An electron and two charges in a hard spheroid

Let r₁ and r₂ be the distances from z = −0.25 and z = 0.25 on the axis. An electron is kept to r₁ + r₂ < 1, with ψ = 0 on the boundary and H = −½∇² + 1/r₁ − 1/r₂, in effective atomic units. Enclose E, the lowest level with L_z = 0, in the 3D continuum.

Bounds are rounded outwards (lower ones down, upper ones up), as are the least and greatest ratios before they are added. Gaps come from the printed numbers.

Removing the wall and the repulsion gives E ≥ −1/2.

With ξ, η = (r₁ ± r₂)/0.5 and ψ = f(ξ)g(η), 2r₁r₂(H − ε)ψ/ψ = α(ξ) + β(η), where
  αf = (1 − ξ²)f″ − 2ξf′ − 0.125εξ²f,
  βg = (η² − 1)g″ + 2ηg′ + (0.125εη² − η)g.
For positive f and g that vanish at the wall, min α + min β ≥ 0 proves E ≥ ε, and max α + max β ≤ 0 proves E ≤ ε, since (H − ε)ψ/ψ then has one sign (Barta). Put ξ = 1 + t in f and η = 1 − 2t in g, with derivatives in t from now on. When a quotient's numerator and denominator are expanded in t^j(1 − t)^(n − j), it is a weighted mean of the ratios of their coefficients.

At ε = 21:
  αf = −(2t + t²)f″ − (2 + 2t)f′ − (2.625 + 5.25t + 2.625t²)f, and a finite α needs f″(1) = −(4/3)f′(1),
  f = (1 − t)(9 − 2t − t²) = 9 − 11t + t² + t³,
  α = (−1.625 − 6t + 1.5t² + 10.5t³ + 2.625t⁴)/(9 − 2t − t²),
  with ratios −1.625/9 ≈ −0.181, −12.5/34 ≈ −0.368, −26.25/47 ≈ −0.559, −11/28 ≈ −0.393, 7/6 ≈ 1.167.
  βg = −(t − t²)g″ − (1 − 2t)g′ + (1.625 − 8.5t + 10.5t²)g,
  g = 4 + 4t − 6t² − 4t³ + 5t⁴ − t⁵,
  β = (2.5 + 4.5t − 1.75t² − 41.5t³ + (833/8)t⁴ − (929/8)t⁵ + 61t⁶ − 10.5t⁷)/(4 + 4t − 6t² − 4t³ + 5t⁴ − t⁵),
  with ratios 2.5/4 ≈ 0.625, 22/32 ≈ 0.688, 77.75/102 ≈ 0.762, 104.75/166 ≈ 0.631, 98.125/149 ≈ 0.659, 49.75/74 ≈ 0.672, (87/8)/19 ≈ 0.572, 2.25/2 ≈ 1.125.
Since −0.56 + 0.57 > 0, E ≥ 21.

At ε = 26:
  αf = −(2t + t²)f″ − (2 + 2t)f′ − (3.25 + 6.5t + 3.25t²)f,
  f = (1 − t)(8 + t − 4t² + t³) = 8 − 7t − 5t² + 5t³ − t⁴,
  α = (−12 + 12.75t − 11.5t² − ½t³ + 6.5t⁴ − 3.25t⁵)/(8 + t − 4t² + t³),
  with ratios −12/8 ≈ −1.5000, −47.25/41 ≈ −1.1524, −80.5/80 ≈ −1.0063, −78.5/75 ≈ −1.0467, −38/34 ≈ −1.1176, −8/6 ≈ −1.3333.
  βg = −(t − t²)g″ − (1 − 2t)g′ + (2.25 − 11t + 13t²)g,
  g = 4 + 6t − 6t² − 9t³ + 9t⁴ − 2t⁵,
  β = (3 + 5.5t + 17.5t² − 128.25t³ + 271.25t⁴ − 280.5t⁵ + 139t⁶ − 26t⁷)/(4 + 6t − 6t² − 9t³ + 9t⁴ − 2t⁵),
  with ratios 3/4 ≈ 0.7500, 26.5/34 ≈ 0.7794, 113.5/114 ≈ 0.9956, 146.75/191 ≈ 0.7683, 148.25/173 ≈ 0.8569, 84.25/85 ≈ 0.9912, 20.25/21 ≈ 0.9643, 1.5/2 ≈ 0.7500.
Since −1.006 + 0.996 < 0, E ≤ 26.

Polynomials fitted to flatten α and β do better, and are checked exactly. Numerical solutions guide the fits and each ε. The ranges are taken at ε ≈ E, and gaps are relative to the rise 24.1 above the free level for charge 1.
degree | range of α | range of β | lower | upper | relative gap | seconds
2 | 3.0 | 0.91 | 6 | 42 | 1.5 | 0.2
3 | 0.80 | 0.28 | 20.1 | 29.1 | 0.37 | 0.2
4 | 0.066 | 0.056 | 23.11 | 23.96 | 0.035 | 0.2
6 | 3.8e-4 | 0.0014 | 23.547 | 23.560 | 5.4e-4 | 0.1
8 | 1.5e-6 | 1.9e-5 | 23.55355 | 23.55369 | 5.8e-6 | 0.2
11 | 9.3e-11 | 9.8e-9 | 23.553620948 | 23.553621013 | 2.7e-9 | 0.2
α and β approach the separation constants −0.7760 and 0.7760 (uncertified).

Varying the wall's ξ:
wall's ξ | lower | upper
1.7 | 36.41779 | 36.41780
2 | 23.55362 | 23.55363
2.4 | 15.06172 | 15.06173
2.8 | 10.52867 | 10.52868